Building a superpotential for an algebraic well in two dimensions, one function at a time

In the continuum in two dimensions, H = −∇² + V(r) (ħ = 1, mass ½), with V(r) = −100/(1 + r²)^(3/2). Bound the lowest level E with m = 0 and with |m| = 1 by factorizing H. Errors are relative to the binding energy.

Bounds are rounded outwards (lower ones down, upper ones up). Errors come from the printed numbers, unless stated otherwise; those marked "under" are worst cases, rounded up.

For m = 0 and any φ(r), let A = d/dr − 1/(2r) + φ. On reduced radial functions H = A†A + L, where L = V + φ′ + φ/r − φ², so E ≥ inf L (Barta), as A†A ≥ 0. If the solution of Au = 0 has a finite norm and energy, it gives the upper bound ⟨L⟩. Maximizing inf L is a convex problem. Of 27 candidate terms, each step adds the one that does best and can be rounded and proved in interval arithmetic, with near ties going to the shorter formula. A few of the others, picked by rank, are compared with it, using unrounded and uncertified optima. The tables give each step's bounds, L at a few radii, and the time to round and prove the lower bound. Errors are measured from the middle of the node count's interval.

1. Alone, r/(1 + r²) leaves an error of 0.86%. Using r e^(−r²) instead would make it 1.2 times as large, and using r/√(0.25 + r²) instead would make it 2.5 times as large. With φ = 11r/(1 + r²), L = 22/(1 + r²) − 100/(1 + r²)^(3/2) − 143r²/(1 + r²)² ≥ −78.54, tightest at r ≈ 0.28. Here u = √r (1 + r²)^(−11/2).
2. Adding r/√(1 + r²) removes 99.98% of the error. That gain would be 82% as large with r e^(−4r²), under 1% with 1/√r and under 1% with a constant. With φ = 2.723r/(1 + r²) + 8.34213r/√(1 + r²), L = 16.68426/√(1 + r²) + 5.446/(1 + r²) − 69.5911329369r²/(1 + r²) − 100/(1 + r²)^(3/2) − 53.77336998r²/(1 + r²)^(3/2) − 12.860729r²/(1 + r²)² ≥ −77.87008, tightest at r ≈ 0.25 and 0.68. Here u = √r (1 + r²)^(−1.3615) exp(−8.34213√(1 + r²)).

A validated node count gives −77.8699269 < E < −77.8699268.
step | lower | error | upper | error | L(0.02) | L(0.12) | L(0.26) | L(0.44) | L(0.8) | time
1 | −78.54 | 0.86% | −77.789 | 0.10% | −78.01 | −78.19 | −78.53 | −77.69 | −68.23 | 20 ms
2 | −77.87008 | 0.00020% | −77.86992682 | under 2×10⁻⁷% | −77.86975 | −77.86990 | −77.87008 | −77.86977 | −77.86909 | 90 ms

For |m| = 1, L = V + φ′ + 3φ/r − φ².

1. Alone, r e^(−0.5r) leaves an error of 3.5%. Using r/√(0.25 + r²) instead would make it 1.1 times as large, and using r e^(−0.25r²) instead would make it 2.8 times as large. With φ = 10.77r e^(−0.5r), L = 43.08e^(−0.5r) − 5.385r e^(−0.5r) − 100/(1 + r²)^(3/2) − 115.9929r²e^(−r) ≥ −60.2, tightest at r ≈ 0.23 and 1.9.
2. Adding r/√(4 + r²) removes 76% of the error. That gain would be 82% as large with r e^(−2r). With φ = 14.4r e^(−0.5r) − 4.42r/√(4 + r²), L = −17.68/√(4 + r²) + 57.6e^(−0.5r) − 7.2r e^(−0.5r) − 19.5364r²/(4 + r²) + 127.296r²e^(−0.5r)/√(4 + r²) − 100/(1 + r²)^(3/2) + 4.42r²/(4 + r²)^(3/2) − 207.36r²e^(−r) ≥ −58.65, tightest at r ≈ 0.42 and 1.4.
3. Adding r/(0.04 + r²) removes 68% of the error. That gain would be 99% as large with r e^(−5r). With φ = 16r e^(−0.5r) − 6.4r/√(4 + r²) − 0.082r/(0.04 + r²), φ′ = 8(2 − r)e^(−0.5r) − 25.6/(4 + r²)^(3/2) + 2.05(1 + 5r)(5r − 1)/(1 + 25r²)² and L ≥ −58.31, tightest at r ≈ 0.45.

A validated node count gives −58.148 < E < −58.147.
step | lower | error | upper | error | L(0.1) | L(0.27) | L(0.43) | L(0.63) | L(1) | time
1 | −60.2 | 3.5% | u ∉ L² | – | −59.1 | −60.1 | −58.6 | −56.1 | −55.2 | 30 ms
2 | −58.65 | 0.86% | u ∉ L² | – | −54.56 | −57.95 | −58.64 | −58.10 | −57.96 | 80 ms
3 | −58.31 | 0.28% | u ∉ L² | – | −58.16 | −57.96 | −58.30 | −58.13 | −58.17 | 0.2 s

At step 3 the dual optimum (uncertified), the lowest-energy distribution that these terms can't rule out, puts probabilities 0.066, 0.887 and 0.047 at r ≈ 0.0725, 0.440 and 1.19. Its ⟨r⟩ ≈ 0.451 and ⟨V⟩ ≈ −75.8 compare with the true 0.447 and −75.7.